Local energies for two electrons on a graph of seven sites and ten bonds

The bonds ⟨ij⟩ are 1–2, 2–3, 2–4, 2–5, 2–6, 2–7, 3–7, 4–7, 5–7, 6–7. An up and a down electron hop with amplitude −t, and have energy U on the same site and V on bonded sites. Enclose the lowest eigenvalue E₀ for
  (a) t = 1; U = −4; V = 0
  (b) t = 2 on 3–7, 4–7, 5–7, 6–7 and 1 elsewhere; U = −4; V = 3

Bounds are rounded outwards (lower ones down, upper ones up). Percentages come from the rounded numbers as printed.

(a) Let ψ depend on the particles' sites, in the order named. No off-diagonal element is positive, so by Perron–Frobenius some ground state is nonnegative and has every symmetry. Up to the site permutations (3 4 5 6) and (3 4), and exchanging the electrons, the amplitudes (with their weights) are ψ₁ on [1,1] (1), ψ₂ on [1,2] (2), ψ₃ on [1,3] (8), ψ₄ on [1,7] (2), ψ₅ on [2,2] (1), ψ₆ on [2,3] (8), ψ₇ on [2,7] (2), ψ₈ on [3,3] (4), ψ₉ on [3,4] (12), ψ₁₀ on [3,7] (8), ψ₁₁ on [7,7] (1). The weight w counts the configurations that share an amplitude. H is symmetric for the squared norm Σ wψ², and ⟨H⟩ = Σ wψ(Hψ)/Σ wψ². On the amplitudes, H acts as
  (Hψ)₁ = −4ψ₁ − 2ψ₂
  (Hψ)₂ = −ψ₁ − 4ψ₃ − ψ₄ − ψ₅
  (Hψ)₃ = −ψ₂ − ψ₄ − ψ₆
  (Hψ)₄ = −ψ₂ − 4ψ₃ − ψ₇
  (Hψ)₅ = −2ψ₂ − 4ψ₅ − 8ψ₆ − 2ψ₇
  (Hψ)₆ = −ψ₃ − ψ₅ − ψ₇ − ψ₈ − 3ψ₉ − ψ₁₀
  (Hψ)₇ = −ψ₄ − ψ₅ − 4ψ₆ − 4ψ₁₀ − ψ₁₁
  (Hψ)₈ = −2ψ₆ − 4ψ₈ − 2ψ₁₀
  (Hψ)₉ = −2ψ₆ − 2ψ₁₀
  (Hψ)₁₀ = −ψ₆ − ψ₇ − ψ₈ − 3ψ₉ − ψ₁₁
  (Hψ)₁₁ = −2ψ₇ − 8ψ₁₀ − 4ψ₁₁
The row sums are −6, −7, −3, −6, −16, −8, −11, −8, −4, −7, −14, so E₀ ≥ −16 (Gershgorin).

For any positive ψ, the lowest level is a weighted average of the entry-by-entry ratios Hψ/ψ, as the overlap of ψ with that nonnegative ground state shows. So the least ratio is a lower bound (Barta), while ⟨H⟩ is an upper bound. ψ = (1, 2, 1, 2, 6, 2, 4, 2, 1, 2, 5) gives Hψ = (−8, −13, −6, −10, −52, −18, −29, −16, −8, −16, −44), with ratios of about −8, −6.5, −6, −5, −8.67, −9, −7.25, −8, −8, −8, −8.8. The least gives E₀ ≥ −9, and ⟨H⟩ = (−8 − 52 − 48 − 40 − 312 − 288 − 232 − 128 − 96 − 256 − 220)/(1 + 8 + 8 + 8 + 36 + 32 + 32 + 16 + 12 + 32 + 25) = −8.

ψ = (2, 4, 2, 3, 17, 6, 10, 6, 3, 6, 16) gives Hψ = (−16, −30, −13, −22, −144, −50, −84, −48, −24, −47, −132), with ratios of about −8, −7.5, −6.5, −7.33, −8.47, −8.33, −8.4, −8, −8, −7.83, −8.25. The least gives E₀ ≥ −144/17 ≥ −8.4706, and ⟨H⟩ = (−32 − 240 − 208 − 132 − 2448 − 2400 − 1680 − 1152 − 864 − 2256 − 2112)/(4 + 32 + 32 + 18 + 289 + 288 + 200 + 144 + 108 + 288 + 256) = −644/79 ≤ −8.1518.

Hence −8.4706 ≤ E₀ ≤ −8.1518, a gap of 7.7% of the trial energy's depth below the best unsymmetrized configuration (at −4). Numerically (uncertified) E₀ ≈ −8.1736, so the lower bound has 93% of the slack.

(b) Now
  (Hψ)₁ = −4ψ₁ − 2ψ₂
  (Hψ)₂ = −ψ₁ + 3ψ₂ − 4ψ₃ − ψ₄ − ψ₅
  (Hψ)₃ = −ψ₂ − 2ψ₄ − ψ₆
  (Hψ)₄ = −ψ₂ − 8ψ₃ − ψ₇
  (Hψ)₅ = −2ψ₂ − 4ψ₅ − 8ψ₆ − 2ψ₇
  (Hψ)₆ = −ψ₃ − ψ₅ + 3ψ₆ − 2ψ₇ − ψ₈ − 3ψ₉ − ψ₁₀
  (Hψ)₇ = −ψ₄ − ψ₅ − 8ψ₆ + 3ψ₇ − 4ψ₁₀ − ψ₁₁
  (Hψ)₈ = −2ψ₆ − 4ψ₈ − 4ψ₁₀
  (Hψ)₉ = −2ψ₆ − 4ψ₁₀
  (Hψ)₁₀ = −ψ₆ − ψ₇ − 2ψ₈ − 6ψ₉ + 3ψ₁₀ − 2ψ₁₁
  (Hψ)₁₁ = −2ψ₇ − 16ψ₁₀ − 4ψ₁₁
The row sums are −6, −4, −4, −10, −16, −6, −12, −10, −6, −9, −22, so E₀ ≥ −22.

ψ = (1, 1, 1, 1, 2, 1, 2, 2, 1, 2, 6) gives Hψ = (−6, −5, −4, −11, −22, −11, −19, −18, −10, −19, −60), with ratios −6, −5, −4, −11, −11, −11, −9.5, −9, −10, −9.5, −10. The least gives E₀ ≥ −11, and ⟨H⟩ = (−6 − 10 − 32 − 22 − 44 − 88 − 76 − 144 − 120 − 304 − 360)/(1 + 2 + 8 + 2 + 4 + 8 + 8 + 16 + 12 + 32 + 36) = −402/43 ≤ −9.3488.

ψ = (1, 2, 1, 2, 8, 4, 7, 6, 4, 7, 20) gives Hψ = (−8, −9, −10, −17, −82, −36, −69, −60, −36, −66, −206), with ratios of about −8, −4.5, −10, −8.5, −10.25, −9, −9.86, −10, −9, −9.43, −10.3. The least gives E₀ ≥ −103/10 = −10.3, and ⟨H⟩ = (−8 − 36 − 80 − 68 − 656 − 1152 − 966 − 1440 − 1728 − 3696 − 4120)/(1 + 8 + 8 + 8 + 64 + 128 + 98 + 144 + 192 + 392 + 400) = −4650/481 ≤ −9.6673.

Hence −10.3 ≤ E₀ ≤ −9.6673, a gap of 11% of the trial energy's depth below the best unsymmetrized configuration (at −4). Numerically E₀ ≈ −9.7147, so the lower bound has 93% of the slack.